Free energy of the spin-½ XY model on the stacked honeycomb lattice with two types of bond at T = 4

The infinite stacked honeycomb lattice has sites A and B in each cell (x,y,z). With a bare letter meaning cell 0, the bonds of type 1 are the translates of A–A(0,0,1), A–B, A–B(−1,0,0) and B–B(0,0,1); those of type 2 are the translates of A–B(0,−1,0). Each site has Pauli matrices X, Y, Z, and H is the sum of −XᵢXⱼ − YᵢYⱼ over bonds of type 1 and (1/2) XᵢXⱼ + (1/2) YᵢYⱼ over bonds of type 2. Bound f = −T ln tr e^(−H/T) per site.

Bounds are rounded outwards (lower ones down, upper ones up). Gaps and their scale Δ come from the printed numbers, and Δ is rounded up.

Cover the lattice with copies of a tile of N sites. The product of their Gibbs states gives Nf ≤ −T ln tr e^(−H_tile/T) + ⟨cut bonds⟩ (Gibbs–Bogoliubov).

The tile 1 = A, 2 = B has these levels, with Sᶻ = ΣZᵢ/2.
Sᶻ = 0: on ↑↓, ↓↑, [0, −2; −2, 0] gives −2, 2
Sᶻ = ±1: 0
The trace is e^(1/2) + 2 + e^(−1/2) ≈ 4.2553, and the cut bonds average zero, so f ≤ −2.8963.

The tile 1 = A, 2 = B, 3 = A(0,0,1), 4 = B(0,0,1), repeated by (1,0,0), (0,1,0) and (0,0,2), has these levels.
Sᶻ = 0: on ↑↑↓↓, ↑↓↑↓, ↑↓↓↑, ↓↑↑↓, ↓↑↓↑, ↓↓↑↑, [0, 0, −2, −2, 0, 0; 0, 0, −2, −2, 0, 0; −2, −2, 0, 0, −2, −2; −2, −2, 0, 0, −2, −2; 0, 0, −2, −2, 0, 0; 0, 0, −2, −2, 0, 0] gives −4√2, 0 (×4), 4√2
Sᶻ = ±1: on ↑↑↑↓, ↑↑↓↑, ↑↓↑↑, ↓↑↑↑, [0, −2, −2, 0; −2, 0, 0, −2; −2, 0, 0, −2; 0, −2, −2, 0] gives −4, 0 (×2), 4
Sᶻ = ±2: 0
The trace is e^(1.414) + 2e^(1) + 10 + 2e^(−1) + e^(−1.41) ≈ 20.53, so f ≤ −3.0218.

The tile 1 = A(0,0,−1), 2 = B(0,0,−1), 3 = A, 4 = B, 5 = A(0,0,1), 6 = B(0,0,1), repeated by (1,0,0), (0,1,0) and (0,0,3), has these levels.
Sᶻ = 0: −9.069, −2 − 2√2, −4.301, −2√3 (×2), −3.354, −2 (×2), 2 − 2√2, −0.122, 0.122, −2 + 2√2, 2 (×2), 3.354, 2√3 (×2), 4.301, 2 + 2√2, 9.069
Sᶻ = ±1: the characteristic polynomial has the factor E⁴ − 72E² + 640, and the levels are −7.849, −2√6, −3.223, −2√2 (×2), 0 (×5), 2√2 (×2), 3.223, 2√6, 7.849
Sᶻ = ±2: on ↑↑↑↑↑↓, ↑↑↑↑↓↑, ↑↑↑↓↑↑, ↑↑↓↑↑↑, ↑↓↑↑↑↑, ↓↑↑↑↑↑, [0, −2, −2, 0, 0, 0; −2, 0, 0, −2, 0, 0; −2, 0, 0, −2, −2, 0; 0, −2, −2, 0, 0, −2; 0, 0, −2, 0, 0, −2; 0, 0, 0, −2, −2, 0] gives −2 − 2√2, −2, 2 − 2√2, −2 + 2√2, 2, 2 + 2√2
Sᶻ = ±3: 0
With them unrounded, the trace is e^(2.27) + 2e^(1.96) + 2e^(1.22) + 3e^(1.21) + e^(1.08) + … ≈ 98.81, so f ≤ −3.0621.

These are the bounds from the tiles found to keep the most squared coupling, with times that leave out that search.
N | bonds kept | f ≤ | time
2 | 1 of 5 | −2.8963 | <0.01 s
4 | 4 of 10 | −3.0218 | <0.01 s
6 | 7 of 15 | −3.0621 | <0.01 s
8 | 10 of 20 | −3.0823 | 0.02 s
10 | 13 of 25 | −3.0939 | 0.06 s
12 | 17 of 30 | −3.1230 | 1 s

Now order the sites by z, then y, then x, then letter. Give each a shield, a few earlier sites, and let h be its bonds to earlier sites. By strong subadditivity, f is at least the mean over sites of ⟨h⟩ − T[S(site and shield) − S(shield)]. Each term alone is at least −T ln λmax(R), where R is e^(−h/T) traced over the site.
A has the earlier neighbours B(−1,0,0), B(0,−1,0), A(0,0,−1), and R has eigenvalues 2.031 (×2), 2.196 (×2), 2.295 (×2), 2.657 (×2). Its shield then grows by B(0,0,−1), A(1,0,−1).
B has the earlier neighbours A, B(0,0,−1), and R has eigenvalues 2.000, 2.261 (×2), 2.521. Its shield then grows by A(1,0,−1), B(1,−1,0), A(0,1,−1).
So −2 ln(2.657 × 2.521) gives f ≥ −3.81. The Markov entropy decomposition instead minimizes that mean over density matrices that agree wherever their images under H's symmetries overlap, with shields grown to k sites. Its gap to the best tiling's f ≤ −3.1230 is given relative to Δ = 0.582, the most that the best lower bound lets f lie below −T ln 2.
k | unknown averages | f ≥ | gap/Δ | time
2 | 23 | −3.5921 | 81% | 0.1 s
3 | 34 | −3.4506 | 56% | 0.1 s
4 | 115 | −3.4112 | 50% | 0.3 s
5 | 479 | −3.3539 | 40% | 2 s

These are some uncertified averages in the density matrices that attain those bounds, with a dash where none of them holds the sites.
average | k = 2 | k = 3 | k = 5
⟨XX⟩ on A, A(0,0,1) | 0.346 | 0.312 | 0.282
⟨XX⟩ on A, B | 0.346 | 0.319 | 0.289
⟨XX⟩ on A, B(0,−1,0) | −0.328 | −0.311 | −0.208
⟨XX⟩ on B(−1,0,0), B(0,−1,0) | −0.566 | −0.486 | −0.212
⟨XX⟩ on B(−1,0,0), A(0,0,−1) | 0.568 | 0.291 | 0.183
⟨XX⟩ on B(0,−1,0), A(0,0,−1) | −0.566 | −0.481 | −0.184
⟨XX⟩ on A, A(1,0,−1) | – | 0.564 | 0.205

With translations as the only lattice symmetry, k = 4 gives −3.4137. For comparison, the high-temperature series −T ln 2 − (17/8)T⁻¹ + (27/64)T⁻³ is no bound. It is set beside the bounds on f here.
T | k = 4 ≥ | tiles ≤ | series
16 | −11.238 | −11.178 | −11.223
8 | −5.847 | −5.721 | −5.810
4 | −3.412 | −3.123 | −3.297
2 | −2.666 | −2.053 | −2.396
1 | −2.635 | −1.763 | −2.396